Casimir bounds for a Heisenberg magnet on an infinite decorated chain of four sites per cell

Site i has spin sᵢ and spin vector Sᵢ (ħ = 1). H is the sum of h over all shifts of the site numbers by multiples of 4. Enclose the ground-state energy per cell, e₀, for
  (a) h = S₁·S₂ + S₁·S₃ + S₁·S₄ + 5S₁·S₅ + 2S₂·S₄ + 2S₂·S₇ + 2S₃·S₄ + 2S₃·S₆, with spin 1 on sites 1 and 4; 2 on sites 2 and 3
  (b) h = S₁·S₂ + S₁·S₃ + S₁·S₄ + 2S₁·S₅ + S₂·S₄ + S₂·S₇ + S₃·S₄ + S₃·S₆, with spin 5/2 on sites 1, 2 and 3; 1/2 on site 4
  (c) h = 2S₁·S₂ + 2S₁·S₃ + 3S₁·S₄ + S₁·S₅ + 3S₂·S₄ + S₂·S₇ + 3S₃·S₄ + S₃·S₆, with all spins 1/2

(a) Giving each term its own lowest eigenvalue, e₀ ≥ −54. Larger blocks can do better, and the addition of angular momenta solves some of them. Translates of a term count as the same term.

If the spins of two groups of sites add up to p ≥ q, the scalar product of their spin vectors is at least −q(p + 1). Allowing stars (a site with some of its neighbours), write h as the sum of the left sides in
  (3/2)S₅·(S₁ + S₉) ≥ −(3/2)·1·3 = −9/2
  S₅·(S₁ + S₆ + S₇ + S₈ + S₉) ≥ −1·8 = −8
  S₆·(S₃ + S₈ + S₁₁) ≥ −2·6 = −12
  S₇·(S₂ + S₈ + S₁₀) ≥ −12
  S₄·(S₂ + S₃) ≥ −1·5 = −5
The shared terms add up: (3/2)·2 + 1·2 = 5 for S₁·S₅; 1 + 1 = 2 for S₃·S₆, S₂·S₄, S₂·S₇, S₃·S₄. So e₀ ≥ −83/2 = −41.5.

Over all pairs of a group with total spin S, Σ Sᵢ·Sⱼ = [S(S+1) − Σ sᵢ(sᵢ+1)]/2. Allowing fully connected groups, write h as the sum of the left sides in
  (5/2)S₅·(S₁ + S₉) ≥ −(5/2)·1·3 = −15/2
  (1/2)S₆·(S₃ + S₈ + S₁₁) ≥ −(1/2)·2·6 = −6
  S₆·(S₃ + S₅ + S₈ + S₁₁) ≥ −2·7 = −14
  (1/2)S₇·(S₂ + S₈ + S₁₀) ≥ −6
  (1/2)S₄·(S₂ + S₃) ≥ −(1/2)·1·5 = −5/2
  S₁·S₃ + S₁·S₄ + S₃·S₄ ≥ (0 − 2·2 − 6)/2 = −5
Here (5/2)·2 = 5 for S₁·S₅; 1/2 + 1 + 1/2 = 2 for S₃·S₆, S₂·S₄, S₂·S₇; 1/2 + 1/2 + 1 = 2 for S₃·S₄. So e₀ ≥ −41. Allowing bipartite blocks (two groups with every bond between them) gains nothing.

For an upper bound, take the state, repeated every eight sites, with
  S₁ᶻ = S₄ᶻ = 1, S₂ᶻ = S₃ᶻ = −2, S₅ᶻ = S₈ᶻ = −1, S₆ᶻ = S₇ᶻ = 2
A bond between separate factors of the state gives ⟨Sᵢᶻ⟩⟨Sⱼᶻ⟩. Two cells give e₀ ≤ [−2 − 2 + 1 + 5·(−1) + 2·(−2) + 2·(−2)·2 + 2·(−2) + 2·(−2)·2 + (−1)·2 + (−1)·2 + (−1)·(−1) + 5·(−1) + 2·2·(−1) + 2·2·(−2) + 2·2·(−1) + 2·2·(−2)]/2 = −32.

Hence −41 ≤ e₀ ≤ −32, a gap of 28% of the trial energy's depth below the spectrum's mean (at 0).

(b) Term by term, e₀ ≥ −231/4.

Allowing stars, write h as the sum of the left sides in
  S₅·(S₁ + S₆ + S₇ + S₈ + S₉) ≥ −(5/2)·(23/2) = −115/4
  (1/2)S₆·(S₃ + S₈ + S₁₁) ≥ −(1/2)·(5/2)·(13/2) = −65/8
  (1/2)S₇·(S₂ + S₈ + S₁₀) ≥ −65/8
  (1/2)S₄·(S₂ + S₃) ≥ −(1/2)·(1/2)·6 = −3/2
Here 1·2 = 2 for S₁·S₅; 1/2 + 1/2 = 1 for S₃·S₆, S₂·S₄, S₂·S₇, S₃·S₄. So e₀ ≥ −93/2 = −46.5.

Allowing fully connected groups, write h as the sum of the left sides in
  S₅·(S₁ + S₉) ≥ −(5/2)·6 = −15
  S₆·(S₃ + S₅ + S₈ + S₁₁) ≥ −(5/2)·9 = −45/2
  S₁·S₃ + S₁·S₄ + S₃·S₄ ≥ (3/4 − 2·(35/4) − 3/4)/2 = −35/4
Here 1·2 = 2 for S₁·S₅. So e₀ ≥ −185/4 = −46.25. Allowing bipartite blocks gains nothing.

For an upper bound, take the state, repeated every eight sites, with
  S₁ᶻ = S₆ᶻ = S₇ᶻ = −5/2, S₂ᶻ = S₃ᶻ = S₅ᶻ = 5/2, S₄ᶻ = −1/2, S₈ᶻ = 1/2
Two cells give e₀ ≤ [(−5/2)·(5/2) + (−5/2)·(5/2) + (−5/2)·(−1/2) + 2·(−5/2)·(5/2) + (5/2)·(−1/2) + (5/2)·(−5/2) + (5/2)·(−1/2) + (5/2)·(−5/2) + (5/2)·(−5/2) + (5/2)·(−5/2) + (5/2)·(1/2) + 2·(5/2)·(−5/2) + (−5/2)·(1/2) + (−5/2)·(5/2) + (−5/2)·(1/2) + (−5/2)·(5/2)]/2 = −155/4 = −38.75.

Hence −46.25 ≤ e₀ ≤ −38.75, a gap of 19% of the trial energy's depth below the spectrum's mean (at 0).

(c) Term by term, e₀ ≥ −12.

Allowing stars, write h as the sum of the left sides in
  (1/2)S₁·(S₂ + S₃ + S₄) ≥ −(1/2)·(1/2)·(5/2) = −5/8
  (1/2)S₅·(S₁ + S₆ + S₇ + S₈ + S₉) ≥ −(1/2)·(1/2)·(7/2) = −7/8
  S₆·(S₃ + S₅ + S₈ + S₁₁) ≥ −(1/2)·3 = −3/2
  S₃·(S₁ + S₄) ≥ −(1/2)·2 = −1
  2S₄·(S₁ + S₂ + S₃) ≥ −2·(1/2)·(5/2) = −5/2
Here 1/2 + 1/2 + 1 = 2 for S₁·S₂, S₁·S₃; 1/2 + 1/2 + 2 = 3 for S₁·S₄; (1/2)·2 = 1 for S₁·S₅; 1 + 2 = 3 for S₂·S₄, S₃·S₄. So e₀ ≥ −13/2 = −6.5.

Allowing fully connected groups, write h as the sum of the left sides in
  (1/2)S₅·(S₁ + S₉) ≥ −(1/2)·(1/2)·2 = −1/2
  S₆·(S₃ + S₅ + S₈ + S₁₁) ≥ −3/2
  S₄·(S₂ + S₃) ≥ −1
  S₁·S₂ + S₁·S₄ + S₂·S₄ ≥ (3/4 − 3·(3/4))/2 = −3/4
  2[S₁·S₃ + S₁·S₄ + S₃·S₄] ≥ 2(3/4 − 3·(3/4))/2 = −3/2
Here (1/2)·2 = 1 for S₁·S₅; 1 + 1 = 2 for S₁·S₂; 1 + 1 + 1 = 3 for S₂·S₄; 1 + 2 = 3 for S₃·S₄, S₁·S₄. So e₀ ≥ −21/4 = −5.25. Allowing bipartite blocks gains nothing.

For an upper bound, take the state, repeated every four sites, with
  S₂ + S₃ (spin 1) and S₁ + S₄ (spin 1) coupled to spin 0, with scalar product −2
In a group of sites at its largest spin p, Sᵢ acts as sᵢ/p times the group's spin, and an inner bond gives sᵢsⱼ. This gives ⟨h⟩ = 2·(−1/2) + 2·(−1/2) + 3·(1/4) + 3·(−1/2) + 3·(−1/2) = −17/4 = −4.25.

Hence −5.25 ≤ e₀ ≤ −4.25, a gap of 24% of the trial energy's depth below the spectrum's mean (at 0). A ring of 12 sites gives −4.449 (uncertified).